Closed-form bounds for a benzenoid C₃₃H₁₉ radical of eight rings in the Hubbard model

The molecule is C₃₃H₁₉, with the SMILES [CH]1C=CC=C2C1=CC=C1C=CC3=C4C=C5C(=CC6=CC=CC7=CC=CC5=C76)C=C4C=CC3=C21. Its 33 carbons, numbered in that order, have one π orbital each, and the 40 bonds are 1–2–…–27, 28–29–30–31–32–33, 1–6, 5–33, 9–33, 12–32, 13–29, 15–26, 16–28, 18–27 and 22–27. The Hamiltonian is H = −t Σ hᵢⱼ + U Σ nᵢ↑nᵢ↓, where hᵢⱼ = Σσ (c†ᵢσ cⱼσ + h.c.) hops along a bond. Here t = 1 and U = 1, so energies are in units of t.

We bracket E₀, the lowest energy of this finite lattice model with 33 π electrons, from the bond graph and its spectrum. Working figures are rounded, while bounds come from interval arithmetic.

Bounds are rounded outwards (lower ones down, upper ones up), and working figures to the nearest. Gaps and percentages come from the printed bounds.

The graph is bipartite, with the 17 atoms 1, 3, 5, 7, 9, 11, 13, 15, 17, 19, 21, 23, 25, 27, 28, 30 and 32 on one sublattice and 16 on the other, so by Lieb's theorem the ground state has spin 1/2. Its adjacency matrix A has one zero eigenvalue, and the others are ±x, where y = x² solves y¹⁶ − 40y¹⁵ + 719y¹⁴ − … + 5888 = 0. So x = 2.5856, 2.4852, 2.2583, 1.9810, 1.7650, 1.7536, 1.5014, 1.4752, 1.2739, 1.2253, 1.0721, 1 (twice), 0.7772, 0.6165 and 0.4856. Dropping the repulsion gives E₀ ≥ −2Σx ≥ −46.512.

At half filling the repulsion equals 0.5Σ(nᵢ − 1)². Give each atom all of its repulsion and half of each hop. Its d neighbours act as one orbital with hopping √d/2, so that star's lowest energy is 0.25 − √(0.0625 + d). With 19 of degree 2 and 14 of degree 3, E₀ ≥ −19×1.1862 − 14×1.5000 = −43.5378.

Langer and Mattis's bound splits H − 8.25 by spin, into two copies of Tσ + 0.25Σsᵢ(nᵢσ − ½), where Tσ is one spin's hopping and sᵢ = 2nᵢ,−σ − 1 = ±1 is conserved. With s the diagonal matrix of those signs, each is at least −½tr√(A² + 0.0625 − 0.25(As + sA)). Changing sign on one sublattice reverses only the last term, so by concavity it can be dropped:
E₀ ≥ 8.25 − tr√(A² + 0.0625) ≈ 8.25 − 2(2.5977 + 2.4977 + 2.2721 + 1.9967 + 1.7826 + 1.7713 + 1.5221 + 1.4962 + 1.2982 + 1.2505 + 1.1009 + 2×1.0308 + 0.8164 + 0.6653 + 0.5462) − 0.25 = −39.3510, and the certified bound is E₀ ≥ −39.351.

For upper bounds, let the two spins fill the negative levels of −A with opposite staggered potentials ±Δ. At Δ = 0.05, with ω = √(x² + Δ²), each eigenvalue ±x contributes −x²/ω to the hopping energy and Δ/ω to the total staggered moment.

x | eigenvalues | ω | x²/ω | Δ/ω
2.5856 | 2 | 2.5861 | 2.5851 | 0.0193
2.4852 | 2 | 2.4857 | 2.4847 | 0.0201
2.2583 | 2 | 2.2589 | 2.2577 | 0.0221
1.9810 | 2 | 1.9816 | 1.9804 | 0.0252
1.7650 | 2 | 1.7657 | 1.7643 | 0.0283
1.7536 | 2 | 1.7543 | 1.7529 | 0.0285
1.5014 | 2 | 1.5022 | 1.5006 | 0.0333
1.4752 | 2 | 1.4760 | 1.4744 | 0.0339
1.2739 | 2 | 1.2749 | 1.2729 | 0.0392
1.2253 | 2 | 1.2263 | 1.2243 | 0.0408
1.0721 | 2 | 1.0733 | 1.0709 | 0.0466
1.0000 | 4 | 1.0012 | 0.9988 | 0.0499
0.7772 | 2 | 0.7788 | 0.7756 | 0.0642
0.6165 | 2 | 0.6185 | 0.6145 | 0.0808
0.4856 | 2 | 0.4882 | 0.4830 | 0.1024
0.0000 | 1 | 0.0500 | 0.0000 | 1.0000

The hopping energy is −46.4778, and the moment per atom is m = 0.07179. Each atom's double occupancy is (1 − mᵢ²)/4, and uneven moments only lower the total, so this spin-density wave's repulsion is at most 8.25(1 − m²) ≈ 8.2075, and E₀ ≤ −38.270. A self-consistent unrestricted determinant reaches −38.308, with |n↑ − n↓| = 0.32 (17), 0.21 (19), 0.20 (21), 0.13 (28), 0.12 (23), 0.11 (25), 0.05 (13, 15, 20), 0.04 (18), 0.03 (14, 16, 22, 24, 26), 0.02 (27, 29, 30, 32), 0.01 (7, 9, 10, 11, 12, 31), 0.004 (33), 0.003 (8), 0.002 (1, 3, 5) and 0.001 (2, 4, 6) on the atoms in brackets.

A product of singlets puts the six-electron ground state on the hexagons {1, 2, 3, 4, 5, 6}, {9, 10, 11, 12, 32, 33}, {13, 14, 15, 16, 28, 29} and {18, 19, 20, 21, 22, 27} (at most −6.6011 each) and the two-electron one on 7–8, 23–24, 25–26 and 30–31 (0.5 − √4.25 = −1.5616 each), and leaves one electron on atom 17. The other 12 bonds average to zero, so E₀ ≤ −32.650.

With the unrestricted determinant, −39.351 ≤ E₀ ≤ −38.308, a gap of 2.7% of that state's binding energy from separate atoms. The ground state is also a trial state at any other U′, with energy E₀ + (U′ − 1)D, where D = Σ⟨nᵢ↑nᵢ↓⟩. Langer and Mattis's bound is −46.512 at U′ = 0 and −31.333 at U′ = 2.5, so (−31.333 + 38.308)/1.5 ≤ D ≤ (−38.308 + 46.512)/1. The mean double occupancy D/33 therefore lies between 0.140 and 0.249.